Critical couplings of the well e^(−r) + 30e^(−3r/2), from Birman–Schwinger traces

In the continuum in three dimensions, H = −∇² − g v(r) (ħ = 1, mass ½), with v(r) = e^(−r) + 30e^(−3r/2). Bound states with ℓ = 0 appear at couplings g₁ < g₂ < …. Bound the first two from the sums Tₙ = Σⱼ gⱼ⁻ⁿ, then repeat for v multiplied by e^(−r) and for v multiplied by r.

Bounds are rounded outwards (lower ones down, upper ones up). Percentages come from the printed numbers.

At zero energy the reduced radial function obeys f″ = −g v f. Starting from f(∞) = 1, it is regular when the Jost function D(g) = f(0) vanishes. In f = Σ(−g)ⁿfₙ, with f₀ = 1, each fₙ₊₁ is v fₙ integrated twice from infinity. With D = Σ(−g)ⁿdₙ:

v f₀ = e^(−r) + 30e^(−3r/2)
f₁ = e^(−r) + 40e^(−3r/2)/3
d₁ = 1 + 40/3 = 43/3 ≈ 14.33333
v f₁ = e^(−2r) + 130e^(−5r/2)/3 + 400e^(−3r)
f₂ = e^(−2r)/4 + 104e^(−5r/2)/15 + 400e^(−3r)/9
d₂ = 1/4 + 104/15 + 400/9 = 9293/180 ≈ 51.62778
v f₂ = e^(−3r)/4 + 433e^(−7r/2)/30 + 2272e^(−4r)/9 + 4000e^(−9r/2)/3
f₃ = e^(−3r)/36 + 866e^(−7r/2)/735 + 142e^(−4r)/9 + 16000e^(−9r/2)/243
d₃ = 1/36 + 866/735 + 142/9 + 16000/243 = 19724519/238140 ≈ 82.82741
v f₃ = e^(−4r)/36 + 2957e^(−9r/2)/1470 + 22546e^(−5r)/441 + 131020e^(−11r/2)/243 + 160000e^(−6r)/81
f₄ = e^(−4r)/576 + 5914e^(−9r/2)/59535 + 22546e^(−5r)/11025 + 524080e^(−11r/2)/29403 + 40000e^(−6r)/729
d₄ = 1/576 + 5914/59535 + 22546/11025 + 524080/29403 + 40000/729 ≈ 74.83978
d₅ ≈ 43.31489

Decimals are shown rounded, and later steps use unrounded values. D is the determinant Π(1 − g/gⱼ) of a positive kernel, so T₁ = d₁, T₂ = d₁T₁ − 2d₂, and so on by Newton's identities:

T₂ = 1849/9 − 9293/90 = 9197/90 ≈ 102.1889
T₃ = 395471/270 − 399599/540 + 19724519/79380 = 3862597/3969 ≈ 973.1915
T₄ ≈ 13949.07794 − 5275.78525 + 1187.19285 − 299.35911 ≈ 9561.126
T₅ ≈ 94407.01

Positivity means Tₙ^(−1/n) < g₁ < Tₙ₋₁/Tₙ. By Bonferroni's inequalities, the first zero of D cut off at order n is a lower bound for odd n and an upper one for even n. A validated node count gives 0.10116294 < g₁ < 0.10116295, and brackets give each printed bound's relative error, from the middle of that interval.

n | Tₙ^(−1/n) | Tₙ₋₁/Tₙ | zero at order n
1 | 0.069 (32%) | none | 0.069 (32%)
2 | 0.0989 (2.2%) | 0.141 (39%) | none
3 | 0.10090 (0.26%) | 0.1051 (3.9%) | 0.1000 (1.1%)
4 | 0.101128 (0.035%) | 0.10179 (0.62%) | 0.101235 (0.071%)
5 | 0.1011577 (0.0052%) | 0.10128 (0.12%) | 0.1011599 (0.0030%)

Four traces also define a 2×2 Ritz problem, (T₁ − gT₂)(T₃ − gT₄) = (T₂ − gT₃)², or g² − 1.255659g + 0.1171209 = 0. Its roots G₁ ≈ 0.101475 and G₂ ≈ 1.15418 give g₁ ≤ 0.10148, 2.0 times closer than T₃/T₄, and g₂ ≤ 1.155. Taking G₂⁻⁴ ≈ 0.564 out of T₄ raises that trace's bound from 0.1011283 to g₁ ≥ 0.1011297, which removes 4.0% of its error. Taking G₁⁻² ≈ 97.114 out of T₂ gives g₂ ≥ 0.443, which is 16% below the node count's g₂ ≈ 0.52970.

For v multiplied by e^(−r):
v f₀ = e^(−2r) + 30e^(−5r/2)
f₁ = e^(−2r)/4 + 24e^(−5r/2)/5
d₁ = 1/4 + 24/5 = 101/20 = 5.05
v f₁ = e^(−4r)/4 + 123e^(−9r/2)/10 + 144e^(−5r)
f₂ = e^(−4r)/64 + 82e^(−9r/2)/135 + 144e^(−5r)/25
d₂ = 1/64 + 82/135 + 144/25 = 275747/43200 ≈ 6.383032
v f₂ = e^(−6r)/64 + 4649e^(−13r/2)/4320 + 5396e^(−7r)/225 + 864e^(−15r/2)/5
f₃ = e^(−6r)/2304 + 4649e^(−13r/2)/182520 + 5396e^(−7r)/11025 + 384e^(−15r/2)/125
d₃ = 1/2304 + 4649/182520 + 5396/11025 + 384/125 ≈ 3.587338
d₄ ≈ 1.134347
T₂ = 10201/400 − 275747/21600 = 275107/21600 ≈ 12.73644
T₃ = 27785807/432000 − 27850447/864000 + 25666630783/2384928000 ≈ 42.84670
T₄ ≈ 216.3758 − 81.29708 + 18.11606 − 4.537388 ≈ 148.6574
Then g² − 3.563706g + 0.9414707 = 0, so 0.286391 ≤ g₁ ≤ 0.28736 and, from T₂, 1.26 ≤ g₂ ≤ 3.28.

For v multiplied by r:
v f₀ = r e^(−r) + 30r e^(−3r/2)
f₁ = (2 + r)e^(−r) + (160/9 + 40r/3)e^(−3r/2)
d₁ = 2 + 160/9 = 178/9 ≈ 19.77778
v f₁ = (2r + r²)e^(−2r) + (700r/9 + 130r²/3)e^(−5r/2) + (1600r/3 + 400r²)e^(−3r)
f₂ = (7/8 + r + r²/4)e^(−2r) + (18688/1125 + 5296r/225 + 104r²/15)e^(−5r/2) + (5600/81 + 3200r/27 + 400r²/9)e^(−3r)
d₂ = 7/8 + 18688/1125 + 5600/81 = 7016411/81000 ≈ 86.62236
d₃ ≈ 162.8290, d₄ ≈ 169.4032
T₂ = 31684/81 − 7016411/40500 = 980621/4500 ≈ 217.9158
T₃ = 87275269/20250 − 624460579/364500 + 80798732027123/165406090500 ≈ 3085.179
T₄ ≈ 61017.99 − 18876.38 + 3220.396 − 677.6130 ≈ 44684.39
Then g² − 0.9650623g + 0.06175477 = 0, so 0.068780 ≤ g₁ ≤ 0.06892 and, from T₂, 0.369 ≤ g₂ ≤ 0.897.

In these two cases node counts give g₁ ≈ 0.286483 and 0.068791, and g₂ ≈ 1.5072 and 0.43172, so g₂/g₁ goes from 5.24 to 5.26 and 6.28. Bargmann's 1/T₁ now falls short of g₁ by 31% and 26%, and T₂^(−1/2) by 2.2% and 1.5%.